Weighted clusters for the mixed-spin (1/2, 1) Heisenberg model on a planar tiling (3⁶; 3².6; 3².6.3².6.3².6), J = (1, 1, 1)

Spins 1/2 (A and B sites) and 1 (C sites) sit on an infinite planar tiling with the polygons (3⁶; 3².6; 3².6.3².6.3².6) around its vertices. Its 2D cell has five sites (A, B, C1 to C3), and C1(1,0) is C1 shifted by (1,0) cells. Each cell's twelve bonds form three symmetry classes:
class 1, J₁ = 1: B–C1, B–C2, B–C3 (making three-arm stars)
class 2, J₂ = 1: A–C1, A–C1(1,0), A–C2(1,0), A–C2(0,1), A–C3, A–C3(0,1) (making a connected net)
class 3, J₃ = 1: A–B, A–B(1,0), A–B(0,1) (making a connected net)
H = Σ J Sᵢ·Sⱼ counts each bond once, with ħ = 1. Bound the ground-state energy per site, e.

Bounds are rounded outwards (lower ones down, upper ones up), and a tiny safety margin can shift even round values. Gaps and percentages come from the printed numbers.

Let c₁, c₂, c₃ be the means of ⟨S·S⟩ over each class. Then e = 0.6 c₁ + 1.2 c₂ + 0.6 c₃. Adding angular momenta shows 3c₁ ≥ −2 on a three-arm star (B, C1, C2, C3), 6c₂ ≥ −7/2 on a six-arm star (A, C1, C3, C1(1,0), C2(1,0), C2(0,1), C3(0,1)) and c₁ + 2c₂ + 2c₃ ≥ −2 on a braced square (B, C1, A, A(−1,0)). Multiplying by 0.1, 0.1 and 0.3 and summing gives e ≥ −1.1500.

Any state bounds e from above. These repeat a unit along the given cell vectors, perhaps with commuting or disjoint gates on top, so that interval arithmetic can evaluate them on the infinite lattice.
optimized unit | repeated by | e ≤
five unentangled spins | (1,0) (0,1) | −0.75 + 10⁻⁶
five spins with 12 commuting gates exp(−iθSᶻSᶻ), one a bond, in local axes | (1,0) (0,1) | −0.9355
two 10-site clusters | (2,−4) (1,0) | −0.9132
two 10-site clusters joined by four 3-site and two 2-site gates | (2,−2) (1,1) | −0.9462

For Anderson's cluster bound, spread one cell's total couplings, 3 for c₁, 6 for c₂ and 3 for c₃, over the matching terms in a cluster, to make an operator W. Averaged over its symmetry copies, ⟨W⟩ = 5e in the ground state, so e ≥ λ/5 for its lowest eigenvalue λ. The weights can be tuned, and other terms added with weights that cancel over equivalent places, since neither changes that average. These are six of 50 clusters tried with tuned weights, each the best trade-off of bound and simplicity in its size range, except IV, picked as a weaker contrast:
I, B with three of its six neighbours: B, A(0,−1), C2, C3
II, A with five of its nine neighbours: A, C2(1,0), B(1,0), C1(1,0), C3, B
III, A with seven of its nine neighbours: A, C2(1,0), B(1,0), C1(1,0), C3, B, C1, C2(0,1)
IV, a class-3 hexagon with three of its 21 neighbours: A, B, A(−1,0), B(−1,1), A(−1,1), B(0,1), C1, C2(0,1), C3(−1,1)
V, A with its nine neighbours: A, B, B(1,0), B(0,1), C1, C3, C1(1,0), C2(1,0), C2(0,1), C3(0,1)
VI, a class-3 bond with ten of its eleven neighbours: A, B, C1, C3, C2(1,0), C2(0,1), B(1,0), B(0,1), C1(1,0), C3(0,1), A(−1,0), A(0,−1)

The table has certified lower bounds on e, with the number of free weights in brackets. The gap is from a row's best bound to the best trial state's energy, relative to that energy's magnitude, 0.9462.
cluster | sites | bonds by class | equal weights | tuned weights | added pair terms | added four-site terms | gap | seconds
I | 4 | 2+2+1 | −1.2001 | none free | none free | none free | 27% | <0.1
II | 6 | 3+3+2 | −1.1373 | −1.1034 (5) | −1.0896 (6) | −1.0888 (13) | 15% | 0.1
III | 8 | 4+5+2 | −1.0283 | −1.0261 (8) | −1.0181 (24) | −1.0179 (125) | 7.6% | 5
IV | 9 | 3+6+6 | −1.2718 | none free | none free | none free | 34% | <0.1
V | 10 | 6+6+3 | −1.0001 | none free | none free | none free | 5.7% | 0.3
VI | 12 | 6+8+5 | −1.0839 | −1.0001 (7) | −1.0001 (23) | not run | 5.7% | 15
The 8 sites of III beat the 9 of IV by 0.2539.

Number the sites of V from 1 to 10. Equal weights put 0.5 for c₁ on 2–5, 2–6, 3–7, 3–8, 4–9, 4–10; 1 for c₂ on 1–5, 1–6, 1–7, 1–8, 1–9, 1–10; 1 for c₃ on 1–2, 1–3, 1–4. For total Sᶻ = 2, 3, 4, 5, 6, W's lowest levels are −5.0000, −5.0000, −5.0000, −4.2500, −3.5000, and no other sector goes below the least of them. Interval Cholesky factorization proves W ≥ −5.0001, so e ≥ −1.0001.

So −1.0001 ≤ e ≤ −0.9462, which is 0.1962 to 0.2501 below the unentangled state's −0.75.
uncertified mean | optimum of cluster V | best trial state | difference × coefficient in e
c₁ | −0.7500 | −0.6599 | 0.0541
c₂ | −0.5500 | −0.5474 | 0.0031
c₃ | 0.1833 | 0.1776 | −0.0034
The last column adds up to 0.0538, which differs from cluster V's gap of 0.0539 owing to rounding.

Reusing cluster V, without added terms, at other values of J₃ gives these bounds, beside its uncertified means:
J₃ | e ≥ | c₁ | c₂ | c₃
0.25 | −1.0895 | −0.74 | −0.56 | 0.21
0.5 | −1.0584 | −0.75 | −0.56 | 0.20
0.75 | −1.0285 | −0.75 | −0.56 | 0.20
1.25 | −0.9737 | −0.75 | −0.54 | 0.17
1.5 | −0.9503 | −0.74 | −0.53 | 0.14
2 | −0.9194 | −0.67 | −0.48 | 0.05
Used as a trial state at another J₃, the original ground state has energy e + (0.6 c₃)(J₃ − 1), which can't be below that row's bound. Since e ≤ −0.9462, J₃ = 2 gives c₃ ≥ (−0.9194 + 0.9462)/0.6 ≥ 0.044.